Stability against breakup of charges (−1, +2, −1, −1) of masses (5, 1.5, 1, 1)

Four point charges move in continuous three-dimensional space, with H = Σ pᵢ²/2mᵢ + Σᵢ<ⱼ qᵢqⱼ/rᵢⱼ and ħ = 1. Particles 1 to 4 have charges −1, +2, −1, −1 and masses 5, 1.5, 1, 1. E is the bottom of the spectrum, at zero total momentum, with identical particles symmetric in space. Labels such as 12 name groups of particles. Is there a bound state, and by how much?

All bounds are rounded outwards (lower ones down, upper ones up), with T and the required −V rounded up. Percentages come from the printed numbers and, except the first trial function's, are rounded down.

By the HVZ theorem the continuum starts at the lowest breakup into two fragments. A trial energy proves binding only against lower bounds on those. A fragment with no attraction counts as 0, and a pair with attraction −g/r and ν = 1/mᵢ + 1/mⱼ has −g²/(2ν). Triples are bounded below by a verified local energy (Barta) or by their pairs. Upper bounds come from Gaussians or from their own breakups. Rounded outwards:
12: g = 2, ν = 13/15, energy [−2.30770, −2.30769]
23, 24: g = 2, ν = 5/3, energy −1.2
123, 124: [−2.75518, −2.74887], at least 19% below its pair 12
234: [−1.75135, −1.74829], at least 45% below its pair 23

The breakups, up to symmetry, are:
fragments | their charges | energy
123 + 4 | 0, −1 | [−2.75518, −2.74887]
12 + 34 | +1, −2 | [−2.30770, −2.30769]
234 + 1 | 0, −1 | [−1.75135, −1.74829]
13 + 24 | −2, +1 | −1.2
134 + 2 | −3, +2 | 0
The lowest is 123 + 4.

A first trial function is exp(−Σ aᵢⱼrᵢⱼ²), with a₁₂ = 1.5, a₂₃ = a₂₄ = 0.049 and the rest zero. Its kinetic energy is (3/2)Σaν ≈ (3/2)(1.5 × 13/15 + 2 × 0.049 × 5/3) ≈ 2.195. Each ⟨1/r⟩ is √(8/(πΩ)), where Ω is the pair's resistance in a network of conductances aᵢⱼ: Ω₁₂ = 0.6667, Ω₁₃ = Ω₁₄ = 21.07, Ω₂₃ = Ω₂₄ = 20.41, Ω₃₄ = 40.82. The potential energy is −2 × 1.954 + 2 × 0.3476 − 4 × 0.3532 + 0.2498 ≈ −4.376. The total, about −2.181, is 21% short of −2.75518.

Sums of such Gaussians, symmetrized and with every aᵢⱼ locally optimized as a random search adds terms, under a growing cap on their widths, give in ball arithmetic the upper bounds U. Margins are relative, and rounded down.
Gaussians | U | margin below −2.75518 | below −2.74887 (no proof) | seconds
1 | −2.311 | −16.2% | −16.0% | 0.04
3 | −2.661 | −3.42% | −3.20% | 0.1
8 | −2.748 | −0.261% | −0.0317% | 0.2
20 | −2.76765 | 0.452% | 0.683% | 1.0
60 | −2.77294 | 0.644% | 0.875% | 3.2
200 | −2.77334 | 0.659% | 0.890% | 13

U first passes −2.75518 with 20 Gaussians. The system is bound, by at least 0.0181. A separate splitting of H into triples gives E ≥ −2.8698, so the binding energy is at most 0.121.

In the last trial state (⟨1/r⟩ is rounded so as to raise the energy, and ⟨r⟩ is uncertified):
pairs | qᵢqⱼ | ⟨1/r⟩ | ⟨r⟩ | ⟨r⟩ of the pair alone
12 | −2 | 2.2599 | 0.669 | 0.650
13, 14 | +1 | 0.53691 | 3.17 | –
23, 24 | −2 | 0.59370 | 3.14 | 1.25
34 | +1 | 0.27421 | 5.00 | –
Its potential energy is thus V ≤ −5.5465, and its kinetic energy is found to be T ≤ 2.6437/m₁ + 2.7470/m₂ + 0.20667/m₃ + 0.20667/m₄. For other masses the same state, best dilated, gives E ≤ −V²/(4T). That proves binding if it's below each breakup whose fragments don't have opposite charges, since a 1/r tail binds any that do. For a fragment of three or more, lighter particles keep the lower bound, and ones f times as heavy at worst multiply it by f. For example:
change | T | E ≤ | those breakups ≥ | verdict
m₁ × 0.97 | 2.7898 | −2.7567 | −2.7552 (123 + 4) | bound
m₁ × 1.03 | 2.7581 | −2.7884 | −2.8379 (123 + 4) | undecided
m₂ × 0.97 | 2.8301 | −2.7175 | −2.7552 (123 + 4) | undecided
m₂ × 1.03 | 2.7201 | −2.8274 | −2.8379 (123 + 4) | undecided
m₃ × 0.97 | 2.7799 | −2.7666 | −2.7552 (123 + 4) | bound
m₃ × 1.03 | 2.7674 | −2.7791 | −2.8379 (123 + 4) | undecided
m₃ and m₄ × 0.97 | 2.7862 | −2.7603 | −2.7552 (123 + 4) | bound
m₃ and m₄ × 1.03 | 2.7614 | −2.7851 | −2.8379 (123 + 4) | undecided
At the original masses it's enough that −V ≥ 5.5287 > √(4 × 2.7735 × 2.75518). The repulsions add up to at most 1.349 and can only raise thresholds, so they could all be 1.3% stronger.

Suppose that only one level of the trial state's symmetry lay below ρ = −2.75518, which isn't proved. With the state's variance of 0.157 and ρ − U ≥ 0.0181, Temple's inequality would give E ≥ −2.773342 − 0.157/0.0181 ≥ −11.45, no better than −2.8698. A further calculation, which weights the residual by the inverse kinetic energy (Lehmann and Goerisch), would give −2.77603. Without the hypothesis, this shows only that some level lies between that value and ρ.